Closing an energy window from both sides: 5 electrons in 6 orbitals of FeC⁺ at 2.60 Å

FeC⁺, with its nuclei 2.60 Å apart along z. We keep 5 electrons in 6 localized ROHF/def2-TZVP orbitals of the doublet, and freeze the other 26. Filled in the mean field: 1 = s(C), 2 = σ(Fe–C). Half filled: 3 = px(C). Empty: 4 = dz²(Fe), 5 = py(C), 6 = σ*(Fe–C).

H = Σ h_pq E_pq + ½ Σ (pq|rs)(E_pq E_rs − δ_qr E_ps), where E_pq = a_p†a_q + b_p†b_q, and a and b annihilate up and down electrons. Our bounds are for this finite model, defined by these rounded integrals, with h_pq = h_qp, (pq|rs) = (qp|rs) = (rs|pq) and all others zero. All energies are in millihartree.
h11 = −2658, h22 = −1934, h33 = −2335, h44 = −1313, h55 = −2353, h66 = −1763, h12 = −155, h14 = 19, h16 = 17, h24 = −45, h26 = 501
(11|11) = 591, (11|22) = 359, (11|33) = 563, (11|44) = 193, (11|55) = 573, (11|66) = 378, (22|22) = 365, (22|33) = 358, (22|44) = 329, (22|55) = 359, (22|66) = 325, (33|33) = 590, (33|44) = 200, (33|55) = 539, (33|66) = 366, (44|44) = 809, (44|55) = 198, (44|66) = 300, (55|55) = 609, (55|66) = 370, (66|66) = 329
(12|12) = 45, (13|13) = 114, (15|15) = 116, (16|16) = 60, (23|23) = 16, (24|24) = 14, (25|25) = 15, (26|26) = 106, (35|35) = 30, (36|36) = 17, (46|46) = 23, (56|56) = 17
(11|12) = −6, (11|14) = −9, (11|16) = 29, (11|24) = 9, (11|26) = −170, (11|46) = 4, (22|12) = 38, (22|14) = −1, (22|16) = −30, (22|24) = 20, (22|26) = −60, (22|46) = 19, (33|12) = 17, (33|14) = −8, (33|16) = 1, (33|24) = 8, (33|26) = −157, (33|46) = 5, (44|12) = 16, (44|14) = 2, (44|16) = −31, (44|24) = 68, (44|26) = 84, (44|46) = 103, (55|12) = 14, (55|14) = −8, (55|16) = 4, (55|24) = 8, (55|26) = −161, (55|46) = 5, (66|12) = 18, (66|14) = −3, (66|16) = −14, (66|24) = 14, (66|26) = −73, (66|46) = 17
(12|14) = 1, (12|16) = −49, (12|24) = 3, (12|26) = −9, (12|46) = 2, (13|23) = 13, (13|34) = −3, (13|36) = −8, (14|16) = −2, (14|26) = 4, (14|46) = −1, (15|25) = 10, (15|45) = −3, (15|56) = −7, (16|24) = −2, (16|26) = −4, (16|46) = −3, (23|34) = −1, (23|36) = −15, (24|26) = 3, (24|46) = 17, (25|56) = −15, (26|46) = 9

We want a narrow window on the energy E of the lowest doublet. Is the lower bound or the trial state more at fault? The variational 2-RDM (two-electron reduced density matrix) lower bound, or bootstrap, is a semidefinite program. Its unknowns are the one- and two-body moments (expectation values), and it minimizes ⟨H⟩ under conditions that the true state meets. The moments that it finds, the minimizer, need not be those of any state. They can be taken real, and averaged over spin rotations and the changes of orbitals' signs that leave H unchanged. For an open shell, averaging over rotations makes the program smaller but the bound weaker. We start with the sum rules ⟨N⟩ = 5, ⟨E_pq N⟩ = 5⟨E_pq⟩ and ⟨S²⟩ = ¾, and with ⟨O†O⟩ ≥ 0 for every O that removes two electrons (the P condition), adds two (Q) or moves one (G). At each step we try further conditions, going on to larger ones, up to a limit, if none gains much. We shortlist them by their results, and from that list keep the cheapest that gains at least half as much as the best. We then try some larger trial states, and take the smallest that would gain more than that condition did. As if full CI were out of reach, we allow at most 178 coefficients.

For orbital 1, say, α1 = a1†a1, β1 = b1†b1, α1′ = 1 − α1, n1 = E11, q1 = n1 − 1, S1 is its spin, and z1, s1 and d1 project on zero, single and double occupation. A configuration lists the number of electrons in each orbital. The upper bound comes from a cheap configuration-interaction (CI) trial state, here CI in the configurations 221000, 201002, 021020, 021002 and 211001, at −7555.226. Its main configurations, with their weights rounded down, are 221000 89.4%, 201002 5.9%, 211001 2.4%, 021020 1.9%, 021002 0.17%. We start from the minimizer's likeliest configuration, and add others, now and later, in order of their gains in perturbation theory. Numbers are computed in floating point unless they are called proved. Proved bounds are rounded outwards. Unproved energies and gains can be off by 1 in their last digit, as we round them so that they add up. Working uses the printed numbers, an expectation value given without working uses the unrounded moments, and a 0 may be a small number rounded.

Step 1. P, Q and G give −7579.768, which leaves a gap of 24.542. We show a few of the moments, rounded, in units of 10⁻⁴. We mostly pick ones that differ a lot from the trial state's, or that a test below depends on.
moment | meaning | trial state | minimizer
n5 | electrons in py(C) | 396 | 4548
s3 | px(C) singly occupied | 10000 | 6441
z1 | s(C) empty | 216 | 591
S1·S3 | spin correlation of s(C) and px(C) | 0 | 282
S1·S5 | spin correlation of s(C) and py(C) | 0 | 226
E62 | an electron from σ(Fe–C) to σ*(Fe–C) | −69 | −48
E31² | a pair from s(C) to px(C) | 0 | −1650
Against the trial state, the minimizer changes the terms of H that move no electrons by +57.71. Among the others, it saves most on moving an electron from σ(Fe–C) to σ*(Fe–C) (−28.67), then a pair from s(C) to px(C) (−18.81), then an electron from s(C) to σ(Fe–C) (−16.04).

Erdahl's T1 condition is ⟨O†O + OO†⟩ ≥ 0 for any sum O of products of three annihilators. The three-body terms cancel. T2 is like T1, but for products of a creator followed by two annihilators. The negative eigenvalues of the whole T1 matrix, over spin orbitals, add up to −3089 in those units, with most weight on products of the orbitals 156 (16%), 135 (15%), 126 (10%) and 136 (9%). Those of T2 add up to −16318, led by 2†26 (9%), 6†26 (8%), 6†36 (5%) and 1†12 (4%).

To find the numbered tests, we scan thousands of simple inequalities at the minimizer, and pick a few that it breaks, favouring short ones with a large estimated gain.

(1) The spin of px(C) can couple to s(C) only while that holds one electron, and S1·S3 is −¾ in a singlet and ¼ in a triplet. So S1·S3 ≤ ¼ s1.
⟨¼ s1 − S1·S3⟩ = ¼(297) − 282 ≈ −208, which is impossible. The trial state gives 0.

(2) While s(C) holds one electron, the other orbitals have spin 0 or 1, to make ½ in all. Then S1·S = ½(S² + S1² − (S − S1)²) is ¾ or −¼. So S1·S ≤ ¾ s1.
⟨S1·S⟩ = ⟨¾ s1 + S1·S2 + S1·S3 + S1·S4 + S1·S5 + S1·S6⟩ = ¾(297) + (−109) + 282 + (−88) + 226 + 22 ≈ 556
⟨¾ s1 − S1·S⟩ = ¾(297) − 556 ≈ −333, which is impossible. The trial state gives 0.

Braces limit O to some orbitals. Three sets in braces give the orbitals for each of O's three factors. Doublet or quartet limits O to that spin. We can ask that a few orbitals have a positive reduced density matrix, with only the electron numbers and spins that the other orbitals can complete. Its higher moments are new unknowns, shared with any other condition on those orbitals.
A condition's cost is its number of Lagrange multipliers: one for an equation or inequality, and r(r + 1)/2 for each spin block with r rows, which makes 2034 for P, Q and G. Its least eigenvalue is that of its matrix at the current minimizer, in the moments' units, with a row for each distinct product of operators. Its gain is the rise in the bound when we add it and solve again. A density matrix has a row for each allowed state. Higher moments are chosen to make the least eigenvalue as large as possible, even where kept conditions share them.
To search for good orbitals for a type of condition, we estimate the gains of many choices, solve with up to three of the most promising, and list the best. Other candidates may just take the orbitals of a numbered test. In all we solve with 13 conditions, and list 7.
condition | cost | least eigenvalue | gain
(1) alone | 1 | – | 2.170
(2) alone | 1 | – | 2.616
density matrix of {1,3} | 15 | −104 | 2.564
T1 on {3,5}{3,5}{1,2,4,6} | 146 | −203 | 2.656
quartet T1 | 210 | −2.6 | 0.000
T1 on {1,2,3,5} | 220 | −195 | 2.474
quartet T2 on {1,2,4,6} | 300 | −241 | 4.866
We keep (2) alone, and the gap falls to 21.926.

We can also lower the upper bound. The trial state has 6 coefficients, one for each spin-adapted configuration, and we try some with more.
trial state | coefficients | fall in energy
the same CI with 111002 and 001022 added | 9 | 5.728
the same CI with 111002, 001022, 011021 and 201101 added | 13 | 6.517
CI with at most one singly occupied orbital | 60 | −1.636
CISD (up to two electrons moved from 221000) | 87 | 5.246
We move to the same CI with 111002 and 001022 added, at −7560.954, and the gap falls to 16.198.

Step 2. The unit is now 10⁻³.
moment | meaning | trial state | minimizer
n5 | electrons in py(C) | 45 | 427
s3 | px(C) singly occupied | 1000 | 674
S1·S3 | spin correlation of s(C) and px(C) | 1 | 25
S1·S5 | spin correlation of s(C) and py(C) | 0 | 20
E62 | an electron from σ(Fe–C) to σ*(Fe–C) | −13 | −19

The negative eigenvalues of T1 add up to −261, led by 156 (17%), 135 (12%), 136 (9%) and 126 (8%). Those of T2 add up to −1570, led by 6†26 (7%), 2†26 (6%), 6†36 (4%) and 2†15 (4%).

(3) The spin of py(C) can couple to s(C) only while that holds one electron. So S1·S5 ≤ ¼ s1.
⟨¼ s1 − S1·S5⟩ = ¼(45) − 20 = −8.75, which is impossible. The trial state gives 1.7. Mixing in 8.75/10.45 ≈ 84% of the trial state would repair it, so alone it can close at most that much of the gap.

(4) W = S1·S2 − 3 S1·S3 vanishes unless s(C) has an unpaired electron. If only orbital 2 has one too, W ≥ −¾, and if only 3 has, W ≥ −¾. If both have, W is −½ in the quartet and ½ ± ½√13 in the doublets. So, rounding down, W ≥ −(11/8) s1.
⟨(11/8) s1 + S1·S2 − 3 S1·S3⟩ = (11/8)(45) + (−24) − 3(25) ≈ −37, which is impossible. The trial state gives 2.7.

We solve with 13 conditions, and list 8.
condition | cost | least eigenvalue | gain
(3) alone | 1 | – | 0.342
(3) for every choice of orbitals | 30 | – | 2.249
density matrix of {1,2,3} | 104 | −1.9 | 1.869
(4) for every choice of orbitals | 120 | – | 1.126
quartet T2 on {1,2,4,6} | 300 | −19 | 4.503
doublet T1 on {1,3}{2,3,5}{1,3,4,5,6} | 741 | −18 | 2.815
T1 on {1,3}{2,3,5}{1,3,4,5,6} | 846 | −18 | 2.815
T1 on {1,2,3,5,6} | 875 | −18 | 3.435
We keep quartet T2 on {1,2,4,6}, and the gap falls to 11.695.

trial state | coefficients | fall in energy
the same CI with 011021 and 121001 added | 13 | 1.146
the same CI with 011021, 121001, 201101 and 111101 added | 20 | 1.590
multireference CISD (up to two electrons moved from 221000 or 201002) | 130 | 1.682
CISDT (up to three electrons moved from 221000) | 172 | 0.357
The condition gained more, so the trial state stays.

Step 3. The unit is now 10⁻⁴.
moment | meaning | trial state | minimizer
n5 | electrons in py(C) | 449 | 3183
s3 | px(C) singly occupied | 10000 | 7726
S4·S5 | spin correlation of dz²(Fe) and py(C) | 0 | −378
E62 | an electron from σ(Fe–C) to σ*(Fe–C) | −127 | −126
E52E65 | electrons from σ(Fe–C) to py(C) and from py(C) to σ*(Fe–C) | 0 | 1182
Against the trial state, the minimizer changes the terms of H that move no electrons by +34.99. Among the others, it saves most on moving an electron from σ(Fe–C) to σ*(Fe–C) (−21.34), then an electron from s(C) to σ(Fe–C) (−12.06), then a pair from s(C) to px(C) (−9.22).

The negative eigenvalues of T1 add up to −1736, led by 156 (21%), 135 (14%), 126 (8%) and 155 (8%). Those of T2 add up to −9167, led by 6†26 (9%), 2†26 (7%), 6†36 (7%) and 2†15 (6%).

(5) While dz²(Fe) holds one electron, the other orbitals have spin 0 or 1, to make ½ in all. Then S4·S = ½(S² + S4² − (S − S4)²) is ¾ or −¼. So S4·S ≥ −¼ s4.
⟨S4·S⟩ = ⟨¾ s4 + S1·S4 + S2·S4 + S3·S4 + S4·S5 + S4·S6⟩ = ¾(628) + (−100) + (−84) + (−185) + (−378) + (−201) = −477
⟨¼ s4 + S4·S⟩ = ¼(628) + (−477) = −320, which is impossible. The trial state gives 0.

(6) This tests the amplitude for moving an electron from σ(Fe–C) to σ*(Fe–C) with the T2 operators u = b6†a2a6, v = b3†a3a6 and w = b5†a5a6, writing (u,v) for ⟨u†v + vu†⟩.
(u,u) = ⟨α2α6β6′ + α2′α6′β6⟩ = ⟨½ n6 − d6 + ⅔ S2·S6⟩ = ½(2612) − 1004 + ⅔(54) = 338
(v,v) = ⟨α3β3′α6 + α3′β3α6′⟩ = ⟨½ s3 + ⅔ S3·S6⟩ = ½(7726) + ⅔(−252) = 3695
(w,w) = ⟨α5β5′α6 + α5′β5α6′⟩ = ⟨½ n5 − d5 + ⅔ S5·S6⟩ = ½(3183) − 185 + ⅔(−80) ≈ 1353
(u,v) = ⟨−a3†b6†b3a2⟩ = ⟨−⅙ E62 − ⅙ E62q3 − ⅓ E32E63⟩ = −⅙(−126) − ⅙(152) − ⅓(3417) ≈ −1143
(u,w) = ⟨−a5†b6†b5a2⟩ = ⟨−⅙ E62n5 − ⅓ E52E65⟩ = −⅙(−119) − ⅓(1182) ≈ −374
(v,w) = ⟨−a3†b5†b3a5⟩ = ⟨⅔ S3·S5⟩ = ⅔(245) ≈ 163
For O = 4u + v + w, (O,O) = 16(338) + 3695 + 1353 + 8(−1143) + 8(−374) + 2(163) = −1354, which is impossible. The trial state gives 1405.

We solve with 16 conditions, and list 9. From a long list like this one we also drop some at random, but never the best of all.
condition | cost | least eigenvalue | gain
(5) alone | 1 | – | 0.362
(5) for every choice of orbitals | 6 | – | 0.362
quartet T1 | 210 | 5.4 | 0.000
T2 on {3,5,6}†{6}{2,3,5} | 216 | −82 | 0.183
T1 on {1,2,3,5,6} | 875 | −139 | 2.062
doublet T1 on {1,2,6}{1,2,3,6}{1,4,5,6} | 1081 | −139 | 1.720
density matrices of {1,2,3,6} and {1,2,4,6} | 1692 | −7.0 | 5.240
T2 on {1,2,3,4}†{1,2,6}{1,2,3,6} | 2130 | −177 | 1.339
all of T1 | 2695 | −162 | 2.760
We keep the density matrices of {1,2,3,6} and {1,2,4,6}, and the gap falls to 6.455.

trial state | coefficients | fall in energy
the same CI with 011021 and 121001 added | 13 | 1.146
the same CI with 011021, 121001, 201101, 111101, 211100, 201020, 201200 and 021101 added | 26 | 1.987
CI with a fixed number of electrons in each group of orbitals (2 in {1,4}, 2 in {2,6}, 1 in {3,5}) | 34 | −23.059
CISDT (up to three electrons moved from 221000) | 172 | 0.357
The condition gained more, so the trial state stays.

Step 4.
moment | meaning | trial state | minimizer
q3 | excess electrons in px(C) | 0 | −4957
s3 | px(C) singly occupied | 10000 | 4727
z1 | s(C) empty | 247 | 322
S1·S5 | spin correlation of s(C) and py(C) | 0 | 157
E31² | a pair from s(C) to px(C) | 0 | −1745

The negative eigenvalues of T1 add up to −658, led by 135 (41%), 155 (14%), 156 (11%) and 133 (10%). Those of T2 add up to −2302, led by 6†26 (16%), 2†26 (13%), 1†15 (12%) and 4†45 (4%).

(7) W = S1·S2 − 2 S1·S5 vanishes unless s(C) has an unpaired electron. If only orbital 2 has one too, W ≥ −¾, and if only 5 has, W ≥ −½. If both have, W is −¼ in the quartet and ¼ ± ½√7 in the doublets. So, rounding down, W ≥ −(9/8) s1.
⟨(9/8) s1 + S1·S2 − 2 S1·S5⟩ = (9/8)(260) + (−129) − 2(157) = −150.5, which is impossible. The trial state gives 26.3. So alone it can close at most 150.5/176.8 ≈ 85% of the gap.

condition | cost | least eigenvalue | gain
(7) alone | 1 | – | 0.487
density matrix of {1,2,5} | 104 | −13 | 1.713
doublet T1 | 2485 | −143 | 1.770
all of T1 | 2695 | −143 | 1.770
quartet T2 on {2,3,4,5,6}†{1,3,4,5,6}{2,3,4,5,6} | 2850 | −114 | 1.175
quartet T2 | 4095 | −118 | 1.536
We keep the density matrix of {1,2,5}, and the gap falls to 4.742.

trial state | coefficients | fall in energy
the same CI with 011021, 121001, 201101 and 111101 added | 20 | 1.590
the same CI with 011021, 121001, 201101, 111101, 211100, 201020, 201200 and 021101 added | 26 | 1.987
multireference CISD (up to two electrons moved from 221000, 201002 or 211001) | 152 | 2.443
CISDT (up to three electrons moved from 221000) | 172 | 0.357
We move to the same CI with 011021, 121001, 201101, 111101, 211100, 201020, 201200 and 021101 added, at −7562.941, and the gap falls to 2.755.

We stop here, at our limit of four steps.

T2′ extends T2 by letting each of its two squares add its own single annihilators, on any of the same orbitals, to O.
These four additions cost 2097. Leaving out each addition in turn would lose 0.000, 0.000, 6.183 and 1.713. So quartet T2 on {1,2,4,6}, for one, could now be dropped. For comparison, with the last trial state, P, Q and G would leave 11.627 with all of T1 at a cost of 2695, or 1.360 with all of T2′ at a cost of 30201.

For the member of the multiplet with Sz = S, which S₊ annihilates, instead of the average over rotations, P, Q and G alone would cost 5772 and leave an energy gap of 5.755.

For the conditions that we kept, the Lagrange multipliers write H as a constant plus terms with nonnegative expectation values (a sum-of-squares certificate, too long to print). Rounding them and the trial state, checking in exact arithmetic and rounding the result outwards proves −7565.697 ≤ E ≤ −7562.940.
Evaluating the certificate in the trial state shows where the remaining gap is, rounded so as to add up: 0.839 in P, 0.311 in Q, 0.694 in G, 0.770 in the density matrices of {1,2,3,6} and {1,2,4,6} and 0.141 in the density matrix of {1,2,5}. The other conditions have under 0.001 each. Full CI, which is affordable here, gives −7563.576, so 0.635 of the gap is the trial state's own error.